Bounds on the spin states of two spin-3/2 ions joined by a ligand at 100°

The cluster has eight orbitals and 10 electrons, with model parameters in eV:
- ions A and B: orbitals d₁, d₂ and d₃ at ε = −7.6; U = 4, J = 0.6
- ligand L: orbitals x and y at ε = −6; U = 4, J = 1.2
Each atom has Σ εᵢnᵢ + U Σ nᵢ↑nᵢ↓, plus Kanamori's (U − 5J/2)nᵢnⱼ − 2J Sᵢ·Sⱼ + J(c†ᵢ↑c†ᵢ↓cⱼ↓cⱼ↑ + h.c.) for each pair of its orbitals. The hopping −t Σσ (c†ᵢσ cⱼσ + h.c.) has t = 1.15 for A(d₁)–L(x); t = −1.15 for B(d₁)–L(x); t = 0.96 for A(d₁)–L(y) and B(d₁)–L(y); t = 0.1 for A(d₁)–B(d₁).

E(S) is this finite model's lowest energy with total spin S, measured from −44.4 eV, the rounded minimum without hopping. Which spin is lowest, and how much of the Hilbert space does a proof need?

Bounds are rounded outwards (lower ones down, upper ones up, after a tiny safety margin that can shift even round values). Differences and percentages come from the printed numbers.

Write n(s) for an atom with n electrons and spin s. The atomic multiplets used below are
- A and B: 2(1) at −13; 2(0) at −11.8; 3(3/2) at −16.2; 3(1/2) at −14.4; 4(1) at −14.2; 4(0) at −13
- L: 2(1) at −11.6; 2(0) at −9.2 and −6.8; 3(1/2) at −12; 4(0) at −12

Sort the states of spin S into classes by the multiplet on each atom, merging classes that differ by a symmetry of the bond pattern. If a state's parts have lengths xₖ, then ⟨H⟩ ≥ Σ fₖxₖ² − 2Σ τₖₗxₖxₗ, where fₖ is class k's atomic energy and τₖₗ, for l < k, is the norm of the hopping between two classes. So this comparison matrix's lowest eigenvalue bounds E(S) from below. H also conserves the parity of the electron count in each of {A(d₁), L(x), L(y), B(d₁)}, A(d₂), A(d₃), B(d₂) and B(d₃), so each parity sector can have its own matrix, and E(S) is at least the least of their bounds. Numerically a lowest state lies in (even, odd, odd, odd, odd) for S = 0 and 3. There the matrix has 13 classes for S = 0 and three classes for S = 3. Hopping within a class lowers f by the amount shown.

class | A L B | f | τ to earlier rows, S = 0 | τ to earlier rows, S = 3 | x² at the bound, S = 3 | true weight
1 | 3(3/2) 4(0) 3(3/2) | 0 | – | – | 0.604 | 0.616
2 | 4(1) 3(1/2) 3(3/2) | 2 | 2.12 to 1, 0.0333 within | 2.12 to 1, 0.100 within | 0.352 | 0.342
3 | 3(1/2) 4(0) 3(1/2) | 3.6 | – | no such state | – | –
4 | 4(1) 3(1/2) 3(1/2) | 3.8 | 0.0943 to 2, 2.12 to 3, 0.0333 within | no such state | – | –
5 | 4(1) 2(1) 4(1) | 4.4 | 1.22 to 2, 1.73 to 4 | 2.12 to 2 | 0.044 | 0.042
6 | 4(0) 3(1/2) 3(1/2) | 5 | 2.12 to 3, 0.100 to 4, 0.100 within | no such state | – | –
7 | 4(1) 4(0) 2(1) | 5.2 | 0.163 to 1, 1.73 to 2, 0.115 to 3, 1.22 to 4 | no such state | – | –
8 | 4(1) 2(1) 4(0) | 5.6 | 1.50 to 4, 1.50 to 6 | no such state | – | –
9 | 4(1) 2(0) 4(1) | 6.8 | 1.73 to 2, 1.22 to 4 | no such state | – | –
10 | 4(0) 4(0) 2(0) | 7.6 | 0.200 to 3, 2.12 to 6 | no such state | – | –
11 | 4(0) 2(0) 4(0) | 9.2 | 2.12 to 6 | no such state | – | –
12 | 4(1) 2(0) 4(1) | 9.2 | 1.73 to 2, 1.22 to 4 | no such state | – | –
13 | 4(0) 2(0) 4(0) | 11.6 | 2.12 to 6 | no such state | – | –

With their entries unrounded, the matrices' lowest eigenvalues are at least −2.0180 and −1.6187. Next, keep all states below a cut in f. Alone they give an upper bound. Keeping their coupling to the rest, whose own block is replaced by floors from its comparison matrix, gives a lower bound. For S = 3 the cuts keep 1, 13, 22 and 28 of 28 states. The last row is a verified diagonalization, and the others took 24 s in all.

method | E(0) | E(1) | E(2) | E(3)
classes by charge alone | ≥ −3.3277 | ≥ −3.3428 | ≥ −2.8242 | ≥ −1.7220
classes by multiplet | ≥ −2.7775 | ≥ −4.4744 | ≥ −3.5086 | ≥ −1.7220
classes by multiplet and parity | ≥ −2.0180 | ≥ −3.1970 | ≥ −2.6252 | ≥ −1.6187
cut at 1 eV | [−2.018, 0.001] | [−3.197, 0.001] | [−2.626, 0.001] | [−1.619, 0.001]
cut at 3 eV | [−2.018, −1.344] | [−3.197, −1.343] | [−2.094, −1.341] | [−1.575, −1.338]
cut at 6 eV | [−1.562, −1.446] | [−1.700, −1.471] | [−1.5683, −1.5167] | [−1.5747, −1.5746]
cut at 10 eV | [−1.5617, −1.5616] | [−1.5639, −1.5638] | [−1.5683, −1.5682] | [−1.5747, −1.5746]
all states | [−1.56169, −1.56168] | [−1.56390, −1.56389] | [−1.56825, −1.56824] | [−1.57467, −1.57466]

For S = 3 the multiplet bound in the sector shown misses the last row's upper end by 0.04404 eV, or 2.8% of |E(3)|, which measures the gain from hopping. Making the true state's couplings between classes all negative changes nothing, so the slack comes from its parts not attaining the norms and floors. Finer classes needn't help: for S = 1 and 2, splitting the charge classes by multiplet lowers the bound. The ground state is a septet, and the quintet is 6.41 to 6.43 meV higher. Given its upper bound, the rows down to the cut at 10 eV already exclude the other spins shown. Comparing the bounds by multiplet and parity with each other would wrongly favour S = 1. Successive intervals from S = 0 are in the ratio 1 : 1.97 : 2.90, where a Heisenberg coupling gives 1 : 2 : 3 and pure double exchange gives equal ones.

With every hopping scaled, the bound by multiplet and parity and a numerical eigenvector give these brackets.

factor | E(0) | E(1) | E(2) | E(3) | width/|E(3)|
0.25 | [−0.1406, −0.1352] | [−0.148, −0.135] | [−0.149, −0.135] | [−0.1369, −0.1349] | 1.5%
0.5 | [−0.548, −0.491] | [−0.654, −0.491] | [−0.654, −0.491] | [−0.505, −0.492] | 2.6%
1.5 | [−4.597, −2.857] | [−7.165, −2.859] | [−5.085, −2.863] | [−2.949, −2.869] | 2.8%
2 | [−8.178, −4.991] | [−11.306, −4.997] | [−8.017, −4.729] | [−4.364, −4.249] | 2.7%